Cluster expansion of a lattice gas on the square bilayer: how to share the energy among clusters

The infinite square bilayer consists of the integer points (x, y, z) with z = 0 or 1, with metric R² = x² + y² + z². Each site has an occupation n = 0 or 1, and H = Σ V nᵢnⱼ + Σ W nᵢnⱼnₖ + Σ Y nᵢnⱼnₖnₗ − Σ μ nᵢ, counting each pair once, with couplings labelled by symmetry class. W acts on every image of the right triangle (0,0,0), (1,0,0), (0,0,1) (4 per site). Y acts on every image of the square (0,0,0), (1,0,0), (0,0,1), (1,0,1) (1 per site).

class | R² | example | pairs per site
1 | 1 | (0,0,0) to (1,0,0), Δz = 0 | 2
1′ | 1 | (0,0,0) to (0,0,1), Δz = ±1 | 1/2
2 | 2 | (0,0,0) to (1,0,1), Δz = ±1 | 2

Bound the ground-state energy per site, E₀, for (V₁, V₁′, V₂, W, Y, μ) = (3, 1, 1, 1, −1, 1), (3, 3, 2, 1, 1, 25) and (3, 1, 1, −1, 1, 13).

With spatial averages θ = ⟨n⟩, P = ⟨nᵢnⱼ⟩, T = ⟨nᵢnⱼnₖ⟩ and U = ⟨nᵢnⱼnₖnₗ⟩, the energy per site is E = 2V₁P₁ + (1/2)V₁′P₁′ + 2V₂P₂ + 4WT + YU − μθ. If a cluster's energy ε averages to E over its symmetry images, then E₀ ≥ min ε. Equal shares divide each coefficient by the number of such terms in the cluster. Optimized shares, from a linear program, move weight between terms that are congruent under the lattice's symmetries. Consistent marginals also allow differences of congruent products that are not in H, which average to zero too. Every bound is checked exactly on all states. The clusters need not be nested, and a site's letter also stands for its value.

sites | cluster | terms in θ, P₁, P₁′, P₂, T, U | states up to symmetry
4 | a (0,0,0), b (1,0,0), c (0,0,1), d (1,0,1) | 4, 2, 2, 2, 4, 1 | 7
8 | a (0,0,0), b (1,0,0), c (0,1,0), d (1,1,0), e (0,0,1), f (1,0,1), g (0,1,1), k (1,1,1) | 8, 8, 4, 8, 16, 4 | 34
10 | a (0,−1,0), b (−1,0,0), c (0,0,0), d (1,0,0), e (0,1,0), f (0,−1,1), g (−1,0,1), k (0,0,1), l (1,0,1), m (0,1,1) | 10, 8, 5, 8, 16, 4 | 123
12 | a (0,0,0), b (1,0,0), c (2,0,0), d (0,1,0), e (1,1,0), f (2,1,0), g (0,0,1), k (1,0,1), l (2,0,1), m (0,1,1), o (1,1,1), p (2,1,1) | 12, 14, 6, 14, 28, 7 | 592

The 4-site cluster can be checked by hand. The table below lists its states up to symmetry, with their sums of the terms in θ, P₁, P₁′, P₂, T, U, and their energies.
For (3, 1, 1, 1, −1, 1), equal shares for (θ, P₁, P₁′, P₂, T, U) are (−1/4, 3, 1/4, 1, 1, −1), which gives ε₁ ≥ −1/4.
For (3, 3, 2, 1, 1, 25), equal shares are (−25/4, 3, 3/4, 2, 1, 1), which gives ε₂ ≥ −12.
For (3, 1, 1, −1, 1, 13), equal shares are (−13/4, 3, 1/4, 1, −1, 1), which gives ε₃ ≥ −15/2.

abcd | sums of its terms | 4ε₁ | 4ε₂ | 4ε₃
0000 | 0, 0, 0, 0, 0, 0 | 0 | 0 | 0
0001 | 1, 0, 0, 0, 0, 0 | −1 | −25 | −13
0011 | 2, 1, 0, 0, 0, 0 | 10 | −38 | −14
0101 | 2, 0, 1, 0, 0, 0 | −1 | −47 | −25
0110 | 2, 0, 0, 1, 0, 0 | 2 | −42 | −22
0111 | 3, 1, 1, 1, 1, 0 | 18 | −48 | −26
1111 | 4, 2, 2, 2, 4, 1 | 42 | −34 | −30

For (3, 1, 1, 1, −1, 1), take particles only where x + y ≡ 0 mod 2 (4-site cell). Its moments (θ, P₁, P₁′, P₂, T, U) are (1/2, 0, 1/2, 0, 0, 0), so E₀ ≤ −1/4. The table gives a lowest state of each cluster under equal shares, and its lower bounds. Gaps, in brackets, are relative to the ordering energy (a uniformly random configuration’s energy minus this one’s), 33/16 + 1/4 = 37/16. Consistent marginals gain nothing over optimized shares on these clusters. An entry “same” repeats the bound to its left.

sites | lowest state | equal | optimized
4 | 0001 | −1/4 | same
8 | 00000110 | −1/4 | same
10 | 0000011011 | −2/5 (6.5%) | −1/4
12 | 000000010101 | −1/4 | same

So E₀ = −1/4. On 10 sites equal shares pick 0000011011, which, averaged over the cluster's symmetries, gives ⟨c⟩ = 0 but ⟨a⟩ = 1/2, although these are congruent.

For (3, 3, 2, 1, 1, 25), take vacancies only at (0,0,0), with periods (1,1,0), (1,−1,0) (4-site cell). Its moments are (3/4, 1/2, 1/2, 1/2, 1/4, 0), so E₀ ≤ −12. Gaps, in brackets, are relative to the ordering energy, −145/16 + 12 = 47/16. Consistent marginals gain nothing over optimized shares on these clusters.

sites | lowest state | equal | optimized
4 | 0111 | −12 | same
8 | 01101111 | −12 | same
10 | 1101111011 | −94/5 (231%) | −12
12 | 010101111101 | −1049/84 (17%) | −12

So E₀ = −12.

For (3, 1, 1, −1, 1, 13), take the full lattice. Its moments are (1, 1, 1, 1, 1, 1), so E₀ ≤ −15/2. Gaps, in brackets, are relative to the ordering energy, −77/16 + 15/2 = 43/16. Consistent marginals gain nothing over optimized shares on these clusters.

sites | lowest state | equal | optimized
4 | 1111 | −15/2 | same
8 | 11111111 | −15/2 | same
10 | 1101111011 | −10 (93%) | −15/2
12 | 101111101111 | −635/84 (2.2%) | −15/2

So E₀ = −15/2.

The linear programs for the two largest clusters took 0.05 s on 10 sites and 0.2 s on 12 sites.